Testing the largest local energy for a well with exponential walls

(a) A particle on the line has H = −d²/dx² + V with V = (1/2)e^(−2x) + 2e^(−x) + (1/2)e^x + (1/2)e^(2x) (ħ²/2m = 1). E₀ is its lowest energy. Put y = e^(−x) > 0, so that y′ = −y and V = y²/2 + 2y + 1/(2y) + 1/(2y²). Let φ > 0 have −φ′/φ = W, where W = −2y − 1/2 + 2/y. Prove or refute the claim E₀ ≤ sup Hφ/φ.
(b) As in (a), with V = 2e^(−2x) + 2e^(−x) + (1/2)e^x + (1/2)e^(2x) (which becomes 2y² + 2y + 1/(2y) + 1/(2y²)) and W = 2/y − 3y.
(c) As in (a), with V = 9e^(−2x) + 2e^(−x) + (1/2)e^x + (1/2)e^(2x) (which becomes 9y² + 2y + 1/(2y) + 1/(2y²)) and W = −3y − 3/2 + 2/y.

Bounds are rounded outwards (lower ones down, upper ones up). Gaps and percentages come from the rounded numbers as printed.

(a) The local energy is U = Hφ/φ = V + W′ − W². Here
  W′ = 2y + 2/y and W² = 4y² + 2y − 31/4 − 2/y + 4/y²
  U = −7y²/2 + 2y + 31/4 + 9/(2y) − 7/(2y²)
  y²(37/5 − U) = 7y⁴/2 − 2y³ − 7y²/20 − 9y/2 + 7/2 = (7/2)(y² − 2y/7 − 11/20)² + (45/14)(y − 196/225)² + 77/36000 ≥ 0
so sup U ≤ 37/5 = 7.4. As W runs from −∞ to ∞, φ decays and its energy is an average of U, and the claim is true.

The other half of Barta's inequality, E₀ ≥ inf U, holds for any other W too, and needs no decay. With W = by + a/y, U = (1/2 − b²)y² + (2 − b)y − 2ab + (a + 1/2)/y + (1/2 − a²)/y², and inf U is largest near a = 0.681 and b = −0.707. For W = 2/(3y) − 2y/3,
  W′ = 2y/3 + 2/(3y) and W² = 4y²/9 − 8/9 + 4/(9y²)
  U = y²/18 + 8y/3 + 8/9 + 7/(6y) + 1/(18y²)
  y²(U − 9/2) = y⁴/18 + 8y³/3 − 65y²/18 + 7y/6 + 1/18 = y(y − 2/3)²(y/18 + 74/27) + (1/54)(y − 25/18)² + 347/17496 ≥ 0
so E₀ ≥ 9/2 = 4.5.

Upper bound. Take ψ = χ = y³ e^(−3y), so that ψ′/χ = 3y − 3. Averaging over the normalized χ², ⟨yⁿ⁺¹⟩/⟨yⁿ⟩ = (n + 6)/6, so ⟨1/y²⟩ = 9/5, ⟨1/y⟩ = 6/5, ⟨y⟩ = 1 and ⟨y²⟩ = 7/6. Then
  kinetic = ⟨9y² − 18y + 9⟩ = 21/2 − 18 + 9 = 3/2
  potential = ⟨y²/2 + 2y + 1/(2y) + 1/(2y²)⟩ = 7/12 + 2 + 3/5 + 9/10 = 49/12
and E₀ ≤ 3/2 + 49/12 = 67/12 < 5.59.

So 4.50 ≤ E₀ ≤ 5.59, a gap of 55% of the zero-point energy (1.99). Numerically (uncertified) E₀ ≈ 5.314. On the same scale the lower bound misses it by 41%, and the upper bounds 7.40 and 5.59 by 105% and 14%.

(b) Here
  W′ = 3y + 2/y and W² = 9y² − 12 + 4/y²
  U = −7y² + 5y + 12 + 5/(2y) − 7/(2y²)
  y²(599/64 − U) = 7y⁴ − 5y³ − 169y²/64 − 5y/2 + 7/2 = (y − 7/8)²(7y² + 352y/49 + 32/7) + 13y³/196 ≥ 0
so sup U ≤ 599/64 < 9.36. As W runs from −∞ to ∞, φ decays and its energy is an average of U, and the claim is true.

With W = by + a/y, U = (2 − b²)y² + (2 − b)y − 2ab + (a + 1/2)/y + (1/2 − a²)/y², and inf U is largest near a = 0.707 and b = −1.41. For W = 7/(10y) − 7y/5,
  W′ = 7y/5 + 7/(10y) and W² = 49y²/25 − 49/25 + 49/(100y²)
  U = y²/25 + 17y/5 + 49/25 + 6/(5y) + 1/(100y²)
  y²(U − 6) = y⁴/25 + 17y³/5 − 101y²/25 + 6y/5 + 1/100 = (y − 3/5)²(y²/25 + 185y/54 + 1/36) + 149y³/6750 + 217y²/7500 ≥ 0
so E₀ ≥ 6.

Upper bound. Take ψ = χ = y³ e^(−4y), so that ψ′/χ = 4y − 3. Averaging over the normalized χ², ⟨yⁿ⁺¹⟩/⟨yⁿ⟩ = (n + 6)/8, so ⟨1/y²⟩ = 16/5, ⟨1/y⟩ = 8/5, ⟨y⟩ = 3/4 and ⟨y²⟩ = 21/32. Then
  kinetic = ⟨16y² − 24y + 9⟩ = 21/2 − 18 + 9 = 3/2
  potential = ⟨2y² + 2y + 1/(2y) + 1/(2y²)⟩ = 21/16 + 3/2 + 4/5 + 8/5 = 417/80
and E₀ ≤ 3/2 + 417/80 = 537/80 < 6.72.

So 6.00 ≤ E₀ ≤ 6.72, a gap of 29% of the zero-point energy (2.45). Numerically (uncertified) E₀ ≈ 6.546. On the same scale the lower bound misses it by 22%, and the upper bounds 9.36 and 6.72 by 115% and 7.1%.

(c) Here
  W′ = 3y + 2/y and W² = 9y² + 9y − 39/4 − 6/y + 4/y²
  U = −4y + 39/4 + 17/(2y) − 7/(2y²)
  y²(12 − U) = 4y³ + 9y²/4 − 17y/2 + 7/2 = (y − 2/3)²(4y + 173/24) + (3/8)(y − 8/9)² ≥ 0
so sup U ≤ 12. As W runs from −∞ to ∞, φ decays and its energy is an average of U, and the claim is true.

With W = by + a/y, U = (9 − b²)y² + (2 − b)y − 2ab + (a + 1/2)/y + (1/2 − a²)/y², and inf U is largest near a = 0.707 and b = −3.00. For W = 7/(10y) − 3y,
  W′ = 3y + 7/(10y) and W² = 9y² − 21/5 + 49/(100y²)
  U = 5y + 21/5 + 6/(5y) + 1/(100y²)
  y²(U − 73/8) = 5y³ − 197y²/40 + 6y/5 + 1/100 = 5y(y − 1/2)² + (3/40)(y − 1/3)² + 1/600 ≥ 0
so E₀ ≥ 73/8 > 9.12.

Upper bound. Take ψ = χ = y⁴ e^(−8y), so that ψ′/χ = 8y − 4. Averaging over the normalized χ², ⟨yⁿ⁺¹⟩/⟨yⁿ⟩ = (n + 8)/16, so ⟨1/y²⟩ = 128/21, ⟨1/y⟩ = 16/7, ⟨y⟩ = 1/2 and ⟨y²⟩ = 9/32. Then
  kinetic = ⟨64y² − 64y + 16⟩ = 18 − 32 + 16 = 2
  potential = ⟨9y² + 2y + 1/(2y) + 1/(2y²)⟩ = 81/32 + 1 + 8/7 + 64/21 = 5189/672
and E₀ ≤ 2 + 5189/672 = 6533/672 < 9.73.

So 9.12 ≤ E₀ ≤ 9.73, a gap of 18% of the zero-point energy (3.30). Numerically (uncertified) E₀ ≈ 9.540. On the same scale the lower bound misses it by 13%, and the upper bounds 12.00 and 9.73 by 75% and 5.8%.